Two-sided bounds on the π ionization energies of carbazole

Carbazole, C₁₂H₉N, has the SMILES c1ccc2c(c1)[nH]c1ccccc12, whose order numbers its heavy atoms. It is held planar, with these (y, z) in Å and their images under y → −y: C1 (−3.43, 0.25), C2 (−3.05, −1.11), C3 (−1.70, −1.47), C4 (−0.72, −0.46), C5 (−1.13, 0.90), C6 (−2.48, 1.27), N7 (0, 1.70). Hydrogens lie on the outer bisectors, with C–H = 1.09 Å and N–H = 1.01 Å. Ĥ is the Coulomb Hamiltonian of 8 of its 14 valence π electrons (80 electrons in all are frozen) in 8 orbitals: π₄² π₅² π₆² π₇² of Hartree–Fock (RHF) in 6-31G, and the lowest 4 of the 6 virtual π combinations closest to the STO-3G space. Its rounded integrals define a finite-basis problem, not the continuum one. Energies are in eV, with totals counted from E(RHF) = −513.945 Eh. The Fock levels are π₄ −10.34 (17% each on C13 and C4), π₅ −9.25 (14% each on C12 and C3), π₆ −7.64 (21% on N7), π₇ −7.63 (16% each on C1 and C10), π₈ 4.93 (16% each on C1 and C10), π₉ 6.12 (15% each on C5 and C8), π₁₀ 7.27 (16% each on C5 and C8) and π₁₁ 7.81 (18% each on C1 and C10). Percentages are uncertified weights of orbitals on atoms and, below, of vectors in excitations i → a of the RHF determinant (only the largest are listed).

ψ is the lowest of 900 ¹A₁ states (in C₂v). Bound the vertical ionization energies I₁ ≤ I₂ ≤ …, counted within each symmetry, to ²A₂ and ²B₁ states of C₁₂H₉N⁺ in the same orbitals, with trial spaces of up to n + 1 holes and n particles (1h, 2h1p, …) and sharp floors under higher levels. Bounds are rounded outwards. Widths are taken from the printed bounds; other table entries, intermediate steps and diagnostics use unrounded values.

As exceptions, the intervals for I + ε and comparisons between bounds come from the printed numbers. In the tables, the Ritz value θ₁ is an upper bound, and so is rounded up.

A converged Temple bound fixes ψ's energy at −1.7570. Counted from there, Ritz values θ_j are upper bounds on I_j. Let W be the Gram matrix of their residuals, with W₁₁ = σ₁². Let β_m be level m + 1, rounded down after an untimed diagonalization and proved by a Cholesky factorization, so that I_(m+1) ≥ β_m. If θ_m < β_m, the eigenvalues of the m×m matrix θ_j δ_jk − W_jk/√((β_m − θ_j)(β_m − θ_k)) are lower bounds on I₁ to I_m (Lehmann; Temple for m = 1).

²A₂ has 1176 states, beginning with 92% π₇ hole, 90% π₅ hole, 48% π₆ π₇ → π₈ and 24% π₆ π₇ → π₁₀, and β₁ = 9.37, β₂ = 13.87 and β₃ = 15.21. The bare π₇ hole has θ = 7.634 + 1.757, and 13% of its variance is from 2h1p terms; its largest part is 10% π₅ π₆ π₇ → π₉ π₁₀. At 3h2p, θ₁ = 7.946, θ₂ = 9.466, W₁₁ = 2.772, W₂₂ = 2.919 and |W₁₂| = 0.04779. Temple gives I₁ ≥ 7.946 − 2.772/(9.37 − 7.946) ≈ 5.99. For m = 2 the diagonal is 7.946 − 2.772/5.924 = 7.48 and 9.466 − 2.919/4.404 = 8.80, and the coupling 0.04779/√(5.924×4.404) = 0.00936, so I₁ ≥ 7.47 and I₂ ≥ 8.80.
space | size | ms | θ₁ | σ₁ | I₁ ≥ (m = 1) | I₁ ≥ (m = 2) | I₁ ≥ (m = 3) | I₂ without β₁
1h | 2 | 3 | 9.40 | 5.46 | – | 0.41 | – | [2.74, 11.01]
2h1p | 34 | 3 | 9.07 | 4.93 | −70.58 | 2.68 | −170 | [5.03, 10.66]
3h2p | 206 | 5 | 7.95 | 1.66 | 5.99 | 7.47 | −20.07 | [8.80, 9.47]
4h3p | 588 | 26 | 7.91 | 1.28 | 6.78 | 7.63 | 7.68 | [9.10, 9.43]
5h4p | 970 | 110 | 7.8682 | 0.251 | 7.8261 | 7.8576 | 7.8594 | [9.370, 9.381]
6h5p | 1142 | 170 | 7.8674 | 0.152 | 7.8519 | 7.8634 | 7.8641 | [9.3747, 9.3800]
At 2h1p, m = 2 is 12 times as tight as Temple. At 3h2p, m = 3 is 14 times looser than Temple.

²B₁ has 1176 states, beginning with 91% π₆ hole, 89% π₄ hole, 49% π₇² → π₈ and 40% π₆² → π₈, and β₁ = 10.35, β₂ = 14.01 and β₃ = 14.70. The bare π₆ hole has θ = 7.639 + 1.757, and 13% of its variance is from 2h1p terms; its largest part is 10% π₄ π₆ π₇ → π₈ π₁₁. At 3h2p, Temple gives I₁ ≥ 7.846 − 1.753²/(10.35 − 7.846) ≈ 6.61.
space | size | ms | θ₁ | σ₁ | I₁ ≥ (m = 1) | I₁ ≥ (m = 2) | I₁ ≥ (m = 3) | I₂ without β₁
1h | 2 | 3 | 9.40 | 5.64 | −23.94 | −4.31 | – | [2.50, 12.10]
2h1p | 34 | 3 | 9.04 | 5.11 | −10.75 | 0.65 | – | [3.79, 11.66]
3h2p | 206 | 5 | 7.85 | 1.75 | 6.61 | 7.34 | – | [9.52, 10.46]
4h3p | 588 | 24 | 7.81 | 1.36 | 7.08 | 7.50 | 7.53 | [9.93, 10.41]
5h4p | 970 | 110 | 7.7604 | 0.261 | 7.7340 | 7.7494 | 7.7504 | [10.334, 10.353]
6h5p | 1142 | 280 | 7.7596 | 0.168 | 7.7487 | 7.7550 | 7.7555 | [10.3440, 10.3520]
At 6h5p, m = 3 is 2.7 times as tight as Temple.

The best bounds, including those from β, compare with Koopmans' theorem (ε is the Fock level, as rounded) as follows, for the distinct tabulated levels enclosed to within 2 eV:
state | largest part | I | width/I | Koopmans' −ε | I + ε
1 ²B₁ | 91% π₆ hole | [7.7555, 7.7596] | 0.053% | 7.64 | [0.1155, 0.1196]
1 ²A₂ | 92% π₇ hole | [7.8641, 7.8674] | 0.042% | 7.63 | [0.2341, 0.2374]
2 ²A₂ | 90% π₅ hole | [9.3747, 9.3800] | 0.057% | 9.25 | [0.1247, 0.1300]
2 ²B₁ | 89% π₄ hole | [10.35, 10.3520] | 0.019% | 10.34 | [0.0100, 0.0120]